Bounds on the magnetization of the extended Hubbard model of poly(2,5-thienylene amine)

An infinite chain of C4H3NS units is modelled by one π orbital on each of the sites A, B, C, D (carbon); E (sulfur); F (NH). Each cell's bonds, with the far end's cell offset in brackets, are of four types:
  α: A–B, C–D, with t = 2.6
  β: B–C, with t = 2.2
  γ: D–F, F–A(1), with t = 2.1
  δ: A–E, D–E, with t = 1.7
Coordination numbers are 3 for A and D, and 2 for B, C, E and F.

  H = Σ_bonds [−t T_ij + V q_i q_j] + Σ_sites [(U/2) q_i² + ε q_i],

with T_ij = Σ_σ (c†_iσ c_jσ + h.c.) and q_i = n_i − Z_i. Here V = 4 and U = 10; ε = 0, Z = 1 on A, B, C and D; ε = 0, Z = 2 on E; ε = −1, Z = 2 on F. Energies are in eV. There are n = 4/3 electrons per site, or 8 per cell. Let m be twice the total Sᶻ per site, and e(m) the lowest energy per site at that m. How large can m be in a ground state, with and without a field term −b m?

Bounds are rounded outwards (lower ones down, upper ones up), the lines' intercepts down and trial values Φ up; a tiny safety margin can shift even round values. Percentages come from the printed numbers, and the percentage of saturation is rounded up.

Lower bounds come from Anderson's argument. In a symmetry-averaged state equivalent terms have equal means, so one cell of H − μ Σ q_i − 2bSᶻ has the same mean as any cluster operator h with the same total coefficient for each type of term. That mean is at least the lowest level of h over all particle numbers, or the sum of these if several clusters share h. The equivalent sites are A ~ D and B ~ C. The coefficients are optimized on the sites C0 D0 E0 F0 (I) and A0 B0 C0 D0 (II), and then on A0 B0 C0 D0 E0 F0 A1, there with T_ij and S_i·S_j allowed on further pairs (S_i the spin at i), in 6 s a point. Sites are named by position, so B1 is site B of cell 1. Upper bounds are from matrix-product states of bond dimension up to 56. The gap between the two is given relative to the energy 1.4518 that the lowest trial state gains over uncorrelated sites, filled at random so as to minimize just the on-site terms. These have energy 0.

At m = 1/6, with sites numbered from 1 as listed, the coefficients on four sites, at μ = 1.45 and b = 1.4, round to
  h on I = −2.52 T_12 − 4.2 T_24 − 3.4 T_23 + 8.88 q_2² + 1.13 q_1² + 5 q_3² + 5 q_4² + 4.28 q_1 q_2 + 8 q_2 q_4 + 8 q_2 q_3 − 2.45 q_4 − 2.11 q_2 − 0.66 q_1 − 1.45 q_3 − 3.7 Sᶻ_2 − 2.4 Sᶻ_1 − 2.8 Sᶻ_3 − 2.8 Sᶻ_4.
  h on II = −2.68(T_12 + T_34)/2 − 2.2 T_23 + 1.12(q_1² + q_4²)/2 + 8.87(q_2² + q_3²)/2 + 3.72(q_1 q_2 + q_3 q_4)/2 + 4 q_2 q_3 − 0.79(q_1 + q_4)/2 − 2.24(q_2 + q_3)/2 − 1.9(Sᶻ_1 + Sᶻ_4)/2 − 3.2(Sᶻ_2 + Sᶻ_3)/2.
With 0, 1, 2, … electrons the lowest levels are about 96.86, 46.38, 15.75, 3.39, −4.67, −6.319, −6.325, −4.21, 11.52 on I; 20.74, 6.17, −1.27, −3.72, −4.519, −4.525, −3.02, 2.32, 14.68 on II. The proved minima give e ≥ [−6.3250 − 4.5249 + 1.4]/6 ≥ −1.5750. A separate certificate, not shown, has less rounded coefficients, and its own minima over all particle numbers give −1.5736.

At m = 5/9, the coefficients on four sites, at μ = −0.35 and b = 2.69, round to
  h on I = −3.41 T_12 − 4.2 T_24 − 3.4 T_23 + 10.75 q_2² + 2.91 q_1² + 5 q_3² + 5 q_4² + 5.61 q_1 q_2 + 8 q_2 q_4 + 8 q_2 q_3 − 0.65 q_4 + 1.14 q_2 − 0.27 q_1 + 0.35 q_3 − 7.55 Sᶻ_2 − 2.56 Sᶻ_1 − 5.38 Sᶻ_3 − 5.38 Sᶻ_4.
  h on II = −1.79(T_12 + T_34)/2 − 2.2 T_23 − 0.75(q_1² + q_4²)/2 + 7.09(q_2² + q_3²)/2 + 2.39(q_1 q_2 + q_3 q_4)/2 + 4 q_2 q_3 − 0.44(q_1 + q_4)/2 + 0.97(q_2 + q_3)/2 − 3.21(Sᶻ_1 + Sᶻ_4)/2 − 8.2(Sᶻ_2 + Sᶻ_3)/2.
The levels are about 91.00, 38.62, 12.85, 0.61, −7.606, −7.605, −7.604, −3.56, 20.14 on I; 12.20, −0.38, −4.82, −5.37, −5.705, −5.704, −5.59, −0.28, 13.26 on II. The proved minima give e ≥ [−7.6063 − 5.7051 + 2.69 × 10/3]/6 ≥ −0.7242. A separate certificate with less rounded coefficients gives −0.7238.

The table's other lower bounds, including all those on 7 sites, come from separate certificates that are not shown. Unless stated otherwise, what follows uses the better lower bound in each row. Full polarization is m = 2/3. Each certificate holds at every m, as a line of slope b below e(m).
m | lower bound, 4 sites | lower bound, 7 sites | upper bound | gap | the better bound's line
0 | −1.7078 | −1.4694 | −1.4518 | 1.2% | −1.4694
1/6 | −1.5736 | −1.3013 | −1.2472 | 3.7% | −1.5398 + 1.431m
1/3 | −1.2694 | −1.0501 | −1.0251 | 1.7% | −1.6771 + 1.881m
4/9 | −1.0076 | −0.8227 | −0.7998 | 1.6% | −1.7392 + 2.062m
1/2 | −0.8694 | −0.7082 | −0.6869 | 1.5% | −1.7402 + 2.064m
5/9 | −0.7238 | −0.5934 | −0.5738 | 1.4% | −1.7412 + 2.066m
2/3 | −0.4204 | −0.3630 | −0.3471 | 1.1% | –
At full polarization any large enough b will do, so no line is listed.

Without a field, no line may lie above a trial energy at the ground state's m. Here the state with m = 0 reaches −1.4518, so m ≤ (−1.4518 + 1.5398)/1.431 ≤ 0.07. That is 11% of saturation at most. By convexity and spin reversal e(0) is the minimum, so full polarization costs at least −0.3630 + 1.4518 = 1.0888 and at most −0.3471 + 1.4694 = 1.1223 eV per site. To beat the state with m = 1/3, saturation needs b ≥ (−0.3630 + 1.0251)/(1/3) ≥ 1.986.

In a field, m minimizes e − bm. A line a + sm and a trial value Φ of e − bm then require a + (s − b)m ≤ Φ.
  At b = 0.4 the state with m = 0 reaches −1.4518, so m ≤ (−1.4518 + 1.5398)/(1.431 − 0.4) ≤ 0.09.
  At b = 0.8 the state with m = 0 reaches −1.4518, so m ≤ (−1.4518 + 1.5398)/(1.431 − 0.8) ≤ 0.14.
  At b = 1.2 the state with m = 0 reaches −1.4518, so m ≤ (−1.4518 + 1.6771)/(1.881 − 1.2) ≤ 0.34.
  At b = 1.7 the state with m = 1/3 reaches −1.5917, so m ≥ (−1.5917 + 1.5398)/(1.431 − 1.7) ≥ 0.19 and m ≤ (−1.5917 + 1.7392)/(2.062 − 1.7) ≤ 0.41.

Convexity also brackets the field that holds a given m between chords:
  m = 1/6: b ≥ (−1.3013 + 1.4518)/(1/6) ≥ 0.90 and b ≤ (−1.0251 + 1.3013)/(1/6) ≤ 1.66
  m = 1/3: b ≥ (−1.0501 + 1.4518)/(1/3) ≥ 1.20 and b ≤ (−0.3471 + 1.0501)/(1/3) ≤ 2.11
  m = 4/9: b ≥ (−0.8227 + 1.0251)/(1/9) ≥ 1.82 and b ≤ (−0.3471 + 0.8227)/(2/9) ≤ 2.15
  m = 1/2: b ≥ (−0.7082 + 1.0251)/(1/6) ≥ 1.90 and b ≤ (−0.3471 + 0.7082)/(1/6) ≤ 2.17
  m = 5/9: b ≥ (−0.5934 + 1.0251)/(2/9) ≥ 1.94 and b ≤ (−0.3471 + 0.5934)/(1/9) ≤ 2.22